The second electron miniband of an InAs/InP superlattice with ten layers in 35 nm

At zero in-plane momentum, an electron's envelope u(z) has H = −(d/dz) p (d/dz) + V, with p = (38.1/m) meV nm² for a relative mass m. These model layers repeat without end:

layer | material | d (nm) | V (meV) | m
1 | InP | 2.5 | 600 | 0.08
2 | InAs | 5 | 0 | 0.023
3 | InP | 3 | 600 | 0.08
4 | InAs | 5 | 0 | 0.023
5 | InP | 1 | 600 | 0.08
6 | InAs | 5 | 0 | 0.023
7 | InP | 3 | 600 | 0.08
8 | InAs | 3 | 0 | 0.023
9 | InP | 2.5 | 600 | 0.08
10 | InAs | 5 | 0 | 0.023

Enclose miniband 2 for all Bloch vectors, in meV.

All bounds are rounded outwards (lower ones down, upper ones up). Widths, gaps and percentages come from the printed bounds.

A free (Neumann) cut lets u jump, so it can only lower the levels. A hard (Dirichlet) one forces u = 0, and can only raise them. Neither leaves any dependence on the Bloch vector. Cutting all ten interfaces leaves boxes with levels V + p(jπ/d)², from j = 0 if free and j = 1 if hard. Here p ≈ 476.25, 1657, 476.25, 1657, 476.25, 1657, 476.25, 1657, 476.25, 1657 and pπ²/d² ≈ 752, 654, 522, 654, 4700, 654, 522, 1817, 752, 654. Rounded outwards, the free levels start 0, 0, 0 and the hard ones 654, 654, 654.

Cutting through the middles of layers 1, 3, 5, 7 and 9 leaves five wells.

between layers | lowest free levels ≥ | lowest hard levels ≤
1 and 3 | 135.25 | 165.37, 830.01
3 and 5 | 109.81, 629.36 | 204.29
5 and 7 | 109.81, 629.36 | 204.29
7 and 9 | 215.81 | 280.63
9 and 1 | 132.13 | 169.55, 852.73

Sorted, these put miniband 2 in [109.81, 169.55] and miniband 3 above 132.13, which doesn't separate them.

Each level is certified by a count. A layer's solution with end values u and w gives ⟨H − E⟩ = a(u² + w²) − 2buw, where q = √(|E − V|/p), a = pq cot qd and b = pq/sin qd (hyperbolic if E < V). Adding these forms gives an exact Schur complement, a cyclic matrix in which neighbouring interfaces couple by −b (the last by +b if u is antiperiodic). So the levels below E number Σ ⌊qd/π⌋, over layers with E > V, plus that matrix's negative pivots (Wittrick–Williams).

By Floquet theory the bottom of miniband 2 is the second antiperiodic level. At E = 139.88, with p and q unrounded in the later columns:

layer | E − V | q | qd | a | b
1 | −460.12 | 0.9829 | 2.457 | 475.037 | 80.796
2 | 139.88 | 0.2906 | 1.453 | 56.994 | 484.729
3 | −460.12 | 0.9829 | 2.949 | 470.694 | 49.198
4 | 139.88 | 0.2906 | 1.453 | 56.994 | 484.729
5 | −460.12 | 0.9829 | 0.983 | 620.574 | 407.406
6 | 139.88 | 0.2906 | 1.453 | 56.994 | 484.729
7 | −460.12 | 0.9829 | 2.949 | 470.694 | 49.198
8 | 139.88 | 0.2906 | 0.872 | 404.652 | 628.854
9 | −460.12 | 0.9829 | 2.457 | 475.037 | 80.796
10 | 139.88 | 0.2906 | 1.453 | 56.994 | 484.729

From the interface before layer 1, the diagonal is 532.031, 532.031, 527.688, 527.688, 677.568, 677.568, 527.688, 875.346, 879.689, 532.031 and the corner entry 484.729. These rounded entries have pivots 532, 520, 75.6, 496, 204, −138, 2232, 874, 427, 0.14, of the same signs as the exact ones, so the count is 0 + 1 = 1 and the bottom is above 139.88.

The top of miniband 2 is the second periodic level. At E = 140.1:

layer | E − V | q | qd | a | b
1 | −459.9 | 0.9827 | 2.457 | 474.9316 | 80.8250
2 | 140.1 | 0.2908 | 1.454 | 56.4807 | 485.0451
3 | −459.9 | 0.9827 | 2.948 | 470.5848 | 49.2211
4 | 140.1 | 0.2908 | 1.454 | 56.4807 | 485.0451
5 | −459.9 | 0.9827 | 0.983 | 620.5086 | 407.4354
6 | 140.1 | 0.2908 | 1.454 | 56.4807 | 485.0451
7 | −459.9 | 0.9827 | 2.948 | 470.5848 | 49.2211
8 | 140.1 | 0.2908 | 0.872 | 404.4067 | 628.9861
9 | −459.9 | 0.9827 | 2.457 | 474.9316 | 80.8250
10 | 140.1 | 0.2908 | 1.454 | 56.4807 | 485.0451

From the interface before layer 1, the diagonal is 531.4123, 531.4123, 527.0655, 527.0655, 676.9893, 676.9893, 527.0655, 874.9915, 879.3383, 531.4123 and the corner entry −485.0451. These rounded entries have pivots 531, 519, 73.9, 494, 201, −149, 2107, 874, 427, −0.010, of the same signs as the exact ones, so the count is 0 + 2 = 2 and the top is below 140.1.

Bisecting on the same count gives the levels for each choice of cut:

cut at | bottom ≥ | top ≤ | excess over the last row's width | time
every interface | 0 | 654 | 3.1×10⁵% | –
every barrier | 109.81 | 169.55 | 2.8×10⁴% | 0.4 s
middle of layer 1 only | 139.4 | 157.5 | 8398% | 0.2 s on average
middle of layer 2 only | 136.4 | 148.2 | 5440% | –
middle of layer 3 only | 137.08 | 141.99 | 2205% | –
middle of layer 4 only | 137.3 | 149.9 | 5815% | –
middle of layer 5 only | 113.8 | 157.7 | 2.1×10⁴% | –
middle of layer 6 only | 139.88 | 149.68 | 4501% | –
middle of layer 7 only | 139.887 | 140.101 | 0.47% | –
middle of layer 8 only | 139.35 | 140.60 | 487% | –
middle of layer 9 only | 135.30 | 143.79 | 3886% | –
middle of layer 10 only | 137.0 | 149.3 | 5675% | –
no cut | 139.887 | 140.100 | – | 0.1 s

The free cut in layer 5 loses about 26 at the bottom. Adding γu² just after it and subtracting γu² just before it changes nothing in the uncut crystal, but makes the bound 133.607 at γ = 200, 139.887 at γ = 390 and 139.810 at γ = 780 meV nm. These γ are chosen from the uncut crystal's edge state, as about half, once and twice its p(du/dz)/u ≈ 392 there.

With no cut, the bottom is also at most 139.888 and the top at least 140.099, so the width lies in [0.211, 0.213]. Miniband 1 ends in [113.696, 113.697], so the gap below lies in [26.190, 26.192]. Miniband 3 starts in [157.960, 157.961], so the gap above lies in [17.860, 17.862].